Ground-state energy in the plane of matter with the screened vortex repulsion K₀(8r)

Identical classical particles lie in the plane at mean density 1, with the pair energy v(r) = K₀(8r). Bound e₀, the infimum of the energy per particle e over all periodic configurations, with any cell and any number of particles in it.

Bounds are rounded outwards (lower ones down, upper ones up). Gaps come from the printed bounds.

The potential is a mixture of Gaussians, v = ∫ exp(−τr²) dμ with dμ = exp(−16/τ) dτ/(2τ). Each is positive and has a positive transform, so it contributes at least the larger of 0 and [(π/τ) − 1]/2. So split v at τ = π into the narrow part s and the wide part w, with ŵ(k) = ∫₀^π (π/τ) exp(−π²k²/τ) dμ. Poisson summation gives
e = b + ½ Σ n s(r) + ½ Σ m ŵ(k),
where n is the mean number of partners at distance r, m ≥ 0 is the Bragg intensity at |k| > 0 (1 for each reciprocal vector of a lattice), and transforms use exp(−2πik·x). Both sums are nonnegative, as in Onsager's argument, so e₀ ≥ b = [ŵ(0) − w(0)]/2 ≈ (0.000602776 − 0.000514877)/2, which rounds down to 0.00004394.

Crystals, with both sums taken over all shells and their tails bounded:
crystal | first two r (n) | ½ Σ n s | first two k (m) | ½ Σ m ŵ | e, at most
triangular | 1.075 (6), 1.861 (6) | 0.0001620 | 1.075 (6), 1.861 (6) | 0.0000281 | 0.0002341
square | 1 (4), 1.414 (4) | 0.0002249 | 1 (4), 1.414 (4) | 0.0000332 | 0.0003021
kagome | 0.931 (4), 1.612 (4) | 0.00042766 | 0.62 (0.67), 1.075 (0.67) | 0.00005897 | 0.0005306
honeycomb | 0.877 (3), 1.52 (6) | 0.0005281 | 0.76 (1.5), 1.316 (6) | 0.0000583 | 0.0006304
Carried to more digits, the first has e ≤ 0.00023402676796.

The sums can't both be small. For any radial Schwartz function g, Σ n g(r) − Σ m ĝ(k) = ĝ(0) − g(0), so g ≤ s and ĝ ≥ −ŵ give Cohn and Kumar's bound e₀ ≥ b + [ĝ(0) − g(0)]/2. One shell, the same in r and k, satisfies this identity for every cubic in x = πr² times e⁻ˣ if 2x² − 9x + 6 = 0 and n = m = eˣ/(2x − 1). The larger root is x = 3.686, so r = 1.0832 and n = 6.260. A cubic can thus gain at most (6.260/2)(4.963×10⁻⁵ + 8.766×10⁻⁶), which rounds up to 0.000183. With x = πr² and y = πk², the transform takes x, x², x³ times e⁻ˣ to 1 − y, 2 − 4y + y², 6 − 18y + 9y² − y³ times e⁻ʸ. So
g = (0.00111 + 0.000286x + 0.000272x² − (7.75×10⁻⁵)x³) e⁻ˣ has
ĝ = (0.001475 + (2.1×10⁻⁵)y − 0.0004255y² + (7.75×10⁻⁵)y³) e⁻ʸ.
Interval arithmetic proves both inequalities for this pair, which gains 0.0001825: e₀ ≥ 0.0002264.

Optimized polynomials, verified in the same way. Gaps are relative to the upper bound. The shells (uncertified) are the first with a weight over 0.001 in the relaxed optimum, the cheapest n, m ≥ 0 that obey Poisson's formula to that degree. No configuration need have them.
degree | r (n) | k (m) | lower bound | gap | seconds
3 | 1.083 (6.26) | 1.083 (6.26) | 0.00022672 | 3.1% | 0.1
7 | 1.075 (6.03), 1.92 (9.31) | 1.075 (6.03), 1.92 (9.31) | 0.000233291 | 0.31% | 0.2
11 | 1.075 (6.01), 1.884 (7.32) | 1.075 (6.01), 1.884 (7.32) | 0.000233804 | 0.095% | 0.3
19 | 1.075 (6), 1.861 (6) | 1.075 (6), 1.861 (6) | 0.000234026298 | 0.00020% | 0.5
31 | 1.075 (6), 1.861 (6) | 1.075 (6), 1.861 (6) | 0.00023402676712 | 3.6×10⁻⁷% | 0.9
So 0.00023402676712 ≤ e₀ ≤ 0.00023402676796.

With the g of degree 31, Σ n (s − g) is at most twice the gap of 8.4×10⁻¹³ in any configuration at least as good as the best crystal here. For r ≤ 0.85, s − g ≥ 0.0002, so a particle averages at most 8.4×10⁻⁹ partners there, where an ideal gas has 2.3. For r ≤ 0.95, s − g ≥ 3.6×10⁻⁵, so a particle averages at most 4.7×10⁻⁸ partners there, where an ideal gas has 2.8. For 1.25 ≤ r ≤ 1.55, s − g ≥ 4.5×10⁻⁶, so a particle averages at most 3.8×10⁻⁷ partners there, where an ideal gas has 2.6.